Lowest level of a polyomino of 17 squares with attractive walls

· A B · ·
C D E F ·
G H I J K
L M N O ·
P Q · · ·

In the union of these 17 unit squares, a particle has the energy ∫|∇ψ|² + ∮αψ², so that ∂ψ/∂n + αψ = 0 on the boundary. Here α = −1 on every wall. Bound the lowest eigenvalue λ, in the continuum. Also bound s = ∫ψ² over the walls with α = −1, for the normalized ground state.

Bounds are rounded outwards (lower ones down, upper ones up). Gaps and the bounds on s come from the printed numbers.

A constant ψ gives λ ≤ (−1×20)/17 = −20/17. Along a straight run of squares, the energy per unit probability is at least the lowest level of an interval with the same length and end coefficients.

direction | runs | length | α at the ends | level ≥
along x | AB, PQ | 2 | −1, −1 | −1.440
along x | CDEF, LMNO | 4 | −1, −1 | −1.067
along x | GHIJK | 5 | −1, −1 | −1.026
along y | ADHMQ | 5 | −1, −1 | −1.026
along y | BEIN, CGLP | 4 | −1, −1 | −1.067
along y | FJO | 3 | −1, −1 | −1.170
along y | K | 1 | −1, −1 | −2.383

No square's two runs are cheaper than K's, so slicing gives λ ≥ −3.409.

From above, try a piecewise bilinear ψ with these corner values:

 ·  1  1  1  ·  ·
 0  0  0  1  4  ·
 0  0  0  1  5 20
 0  0  0  1  5 20
 0  0  0  2  5  ·
 0  0  0  ·  ·  ·

Summed over A to Q, ∫|∇ψ|² = (6 + 4 + 0 + 0 + 6 + 76 + 0 + 0 + 6 + 96 + 1350 + 0 + 0 + 16 + 76 + 0 + 0)/6 = 818/3 and ∫ψ² = (12 + 22 + 0 + 0 + 12 + 310 + 0 + 0 + 12 + 372 + 6300 + 0 + 0 + 28 + 418 + 0 + 0)/36 = 3743/18. The integral of ψ² is 820 where α = −1. So λ ≤ −9852/3743 ≤ −2.632.

Hersch's method gives each shared edge its own number p, and adds p∫ψ² over that edge to the energy on one side and −p∫ψ² on the other, which changes nothing in total. Each square then separates into intervals with these Robin coefficients at their ends (α at walls), and λ is at least the lowest square's level. The table gives each interval's two coefficients and its ground state, with rounded constants and coordinates measured within the square, and adds up the exact levels, each rounded down.

square | x ends: ground state | y ends: ground state | level ≥
A | (−1, −0.75): cosh(1.44(1−x) − 0.58) | (0.86, −1): cosh(1.02y + 1.2) | −2.067 − 1.046 = −3.113
B | (0.75, −1): cosh(1.04x + 0.91) | (−0.71, −1): cosh(1.42y − 0.55) | −1.085 − 2.023 = −3.108
C | (−1, −0.59): cosh(1.38(1−x) − 0.46) | (0.43, −1): cosh(1.10y + 0.41) | −1.898 − 1.214 = −3.112
D | (0.59, −1.29): cosh(1.36x + 0.46) | (−0.12, −0.86): cosh(1.12y − 0.11) | −1.847 − 1.257 = −3.104
E | (1.29, −1.98): cosh(2.00x + 0.77) | (0.28, 0.71): cos(0.938y − 0.29) | −3.984 + 0.879 = −3.105
F | (1.98, −1): sinh(0.873x + 0.47) | (−0.97, −1): cosh(1.53y − 0.75) | −0.763 − 2.341 = −3.104
G | (−1, −1.12): cosh(1.60x − 0.73) | (−0.06, −0.43): cosh(0.742y − 0.081) | −2.561 − 0.552 = −3.113
H | (1.12, −1.57): cosh(1.59x + 0.87) | (−0.53, 0.12): cosh(0.739(1−y) + 0.16) | −2.537 − 0.546 = −3.083
I | (1.57, −1.58): cosh(1.58x + 2.9) | (−0.29, −0.28): cosh(0.773(1−y) − 0.38) | −2.498 − 0.599 = −3.097
J | (1.58, −2.16): cosh(2.17x + 0.93) | (0.88, 0.97): cos(1.26y − 0.61) | −4.705 + 1.595 = −3.110
K | (2.16, −1): sinh(0.855x + 0.42) | (−1, −1): cosh(1.54y − 0.77) | −0.731 − 2.383 = −3.114
L | (−1, −1.06): cosh(1.57x − 0.75) | (−0.56, 0.06): cosh(0.797(1−y) + 0.075) | −2.469 − 0.636 = −3.105
M | (1.06, −2.02): cosh(2.04x + 0.58) | (0.67, 0.53): cos(1.04y − 0.57) | −4.169 + 1.085 = −3.084
N | (2.02, −1.39): sinh(1.35x + 0.81) | (−1, 0.29): cosh(1.13(1−y) + 0.26) | −1.833 − 1.280 = −3.113
O | (1.39, −1): sinh(0.944x + 0.83) | (−1, −0.88): cosh(1.49(1−y) − 0.68) | −0.891 − 2.222 = −3.113
P | (−1, −0.64): cosh(1.40(1−x) − 0.50) | (−1, 0.56): cosh(1.08(1−y) + 0.58) | −1.949 − 1.159 = −3.108
Q | (0.64, −1): cosh(1.06x + 0.70) | (−1, −0.67): cosh(1.41(1−y) − 0.52) | −1.126 − 1.980 = −3.106

Hence λ ≥ −3.114, set by K. Subdividing tightens this. Each row below uses the optimal p on its grid for the lower bound, and Rayleigh–Ritz with piecewise biquadratic functions for the upper one. Graded parts grow as 1:3:5:… from both ends.

parts per side | numbers p | functions | lower | upper | gap/(−upper) | time
1 | 24 | 89 | −3.113 | −3.072 | 1.3% | 10 ms
2 equal | 116 | 313 | −3.110 | −3.082 | 0.91% | 20 ms
4 graded | 504 | 1169 | −3.0943 | −3.0874 | 0.22% | 60 ms
8 graded | 2096 | 4513 | −3.0903 | −3.0884 | 0.062% | 0.2 s
16 graded | 8544 | 17729 | −3.08905 | −3.08858 | 0.015% | 0.9 s

If α = −1 is changed to β, the old ground state shows that the new level is at most −3.08858 + (β + 1)s.

β | lower | upper | hence
−1.5 | −5.9912 | −5.9904 | s ≤ 5.81
−1.1 | −3.6101 | −3.6092 | s ≤ 5.22
−0.9 | −2.5991 | −2.5982 | s ≥ 4.89
−0.5 | −0.98189 | −0.98151 | s ≥ 4.21

The best biquadratic trial state has s = 5.06, with 45.4% along the right of K, 25.2% along the bottom of K, 25.2% along the top of K, 1.4% along the right of O and 2.8% along the other ten.